Boundary terms in a cluster bound for the Hubbard model on the square tube at n = 1

Spin-½ electrons move on an infinite one-dimensional lattice with sites A, B, C and D in each cell. Each cell's bonds, with the far end's cell offset in brackets, are of two types:
  α (legs): A–A(1), B–B(1), C–C(1), D–D(1)
  β (rungs): A–B, A–D, B–C, C–D
Each site has four bonds.

  H = −Σ_bonds t T_ij + Σ_sites (U/2) q_i²,

with T_ij = Σ_σ (c†_iσ c_jσ + h.c.) and q_i = n_i − 1. Here t = 1 and U = 4. There is n = 1 electron per site, and e is the ground-state energy per site.

Take the cluster A0 B0 C0 A1 B1 C1, with sites numbered 1 to 6 in that order. Sites are named by position, so B1 is site B of cell 1. Which equalities between the means of equivalent operators raise its lower bound on e most, starting from equal weights?

Bounds are rounded outwards (lower ones down, upper ones up). Gaps and percentages come from the printed numbers.

Averaging a ground state over the lattice's symmetries keeps its energy and gives equivalent terms equal means. All sites are equivalent. So if a cluster operator h has the same total coefficient, for each type of term, as one cell of H, then 4e = ⟨h⟩, which is at least the lowest level λ of h over all sectors of particle number and Sᶻ. Particle–hole symmetry makes a chemical potential unnecessary. A cluster's means refer to the lowest state of h, or to a mixture if there are several. The cluster has the bonds α 14 25 36, β 12 23 45 56. Equal weights give
  h = −(4/3)(T_14 + T_25 + T_36) − (T_12 + T_23 + T_45 + T_56) + (4/3)(q_1² + q_2² + q_3² + q_4² + q_5² + q_6²),
and e ≥ −1.3570. The largest sector has 400 states. Some of the means that should agree are (uncertified)
  q_1² 0.274, q_2² 0.235;
  T_14 1.336, T_25 0.821.

Upper bounds come from trial states. Uncorrelated sites, filled at random so as to minimize just the on-site terms, have energy 0. A Hartree–Fock state in a doubled cell (local spins up to 0.34, hardly any net spin) gives e ≤ −0.7968. Matrix-product states of bond dimension 16, 40 and 100 give e ≤ −0.6876, −0.8149 and −0.8507. A gap is the distance from a lower bound to −0.8507, relative to the energy 0.8507 gained over the uncorrelated sites.

If operators F and G are equivalent in the lattice, a multiple of F − G may be added to h, and the best one forces ⟨F⟩ = ⟨G⟩. Below, operators are averaged over the permutations generated by (1 3)(4 6) and (1 4)(2 5)(3 6). We write S_i for the spin at i, P_ij = c†_i↑ c†_i↓ c_j↓ c_j↑ + h.c., X_ij = Σ_σ (c†_iσ c_jσ + h.c.)(n_i,−σ − ½), Y_ij = Σ_σ (c†_iσ c_jσ + h.c.)(n_i,−σ − n_j,−σ)² and S_ij = ½ c†_i σ c_j + h.c. (σ being the Pauli matrices). For the five types of operator whose means disagree most, among simple ones on up to three orbitals, imposing just the most violated relation gives
  T_14 − T_25, with mean 0.515: e ≥ −1.3330;
  Y_14 − Y_25, with mean 0.407: e ≥ −1.3332;
  S_2·S_15 − S_1·S_24, with mean 0.163: e ≥ −1.3438;
  P_14 − P_25, with mean 0.096: e ≥ −1.3417;
  q_2 q_5 − q_1 q_4, with mean 0.096: e ≥ −1.3424.
Each step below makes such trials and keeps the best, reoptimizing all coefficients. An arrow is a translation, and ~ another symmetry.
step | F | G | their sites | ⟨F⟩, ⟨G⟩ before | both after | lower bound | its rise as a share of the starting gap
1 | T_14 | T_25 | A0 A1 ~ B0 B1 | 1.336, 0.821 | 1.302 | −1.3330 | 4.7%
2 | q_2² | q_1² | B0 ~ A0 | 0.285, 0.227 | 0.258 | −1.3119 | 4.2%
3 | X_15 | X_24 | A0 B1 ~ B0 A1 | 0.123, 0.090 | 0.099 | −1.3077 | 0.8%
4 | q_1² q_4² | q_2² q_5² | A0 A1 ~ B0 B1 | 0.196, 0.192 | 0.194 | −1.3074 | 0.1%
5 | P_25 | P_14 | B0 B1 ~ A0 A1 | 0.178, 0.175 | 0.178 | −1.3070 | 0.1%
6 | q_1 q_4 | q_2 q_5 | A0 A1 ~ B0 B1 | −0.176, −0.179 | −0.179 | −1.3069 | 0.02%

Steps 3, 4, 5 and 6 bring in operators that h did not contain. Rounded to three decimals, the final certificate adds to h
  1.403(T_14 − T_25) + 3.197(q_2² − q_1²) + 1.281(X_15 − X_24) + 1.107(q_1² q_4² − q_2² q_5²) + 0.783(P_25 − P_14) + 0.391(q_1 q_4 − q_2 q_5).
With 0, 1, 2, … electrons the lowest levels are about 8.00, 3.15, −1.42, −3.16, −4.39, −4.84, −5.227, −4.84, −4.39, −3.16, −1.42, 3.15, 8.00. The proved minimum gives e ≥ −5.2273/4 ≥ −1.3069.

Optimizing the weights of H's terms imposes 2 relations and gives −1.3119. Whole families, with R_kij = c†_k↑ c†_k↓ (c_i↓ c_j↑ + c_j↓ c_i↑) + h.c., add to that:
family | more relations | lower bound | share of that gap closed
+ X_ij | 1 | −1.3077 | 0.9%
+ S_k·S_ij | 1 | −1.3083 | 0.8%
+ q_k² T_ij | 2 | −1.3086 | 0.7%
+ Y_ij | 1 | −1.3086 | 0.7%
+ R_kij | 1 | −1.3088 | 0.7%
+ q_k T_ij | 1 | −1.3097 | 0.5%
+ q_i² q_j² | 1 | −1.3100 | 0.4%
+ P_ij | 1 | −1.3105 | 0.3%
+ q_i q_j | 1 | −1.3109 | 0.2%
+ q_k² S_i·S_j | 3 | −1.3110 | 0.2%
+ the families on up to two orbitals together | 6 | −1.3068 | 1.1%
+ the families on up to three orbitals together | 14 | −1.3066 | 1.1%
The first eight families' largest mismatches at the optimized weights are X_15 0.123 against X_24 0.090; S_1·S_24 0.052 against S_2·S_15 0.002; q_2² T_45 0.066 against q_1² T_45 0.031; Y_14 1.338 against Y_25 1.298; R_124 0.151 against R_215 0.134; q_2 T_15 −0.134 against q_1 T_24 −0.151; q_1² q_4² 0.198 against q_2² q_5² 0.189; P_14 0.183 against P_25 0.173.
The family S_i·S_j, with one relation, gains next to nothing alone and has no row. The last row took 0.2 s from a warm start, and the six chosen relations reach 99.4% of its gain over their starting point.

The gap 0.4559 of the best bound splits among the terms of H by the difference of their uncertified means:
term | coefficient per site | mean in the bound | in the best trial state | part of the gap
q_i² | 2 | 0.2610 | 0.2518 | −0.018
T_ij on α bonds | −1 | 1.3795 | 0.5955 | 0.784
T_ij on β bonds | −1 | 0.4490 | 0.7589 | −0.310

Result: −1.3066 ≤ e ≤ −0.8507, a gap of 54%. The lower bound comes from adding the families on up to three orbitals together, by a separate certificate that is not shown. The best mean-field energy found, −0.7968, is too high by 0.0539 to 0.5098.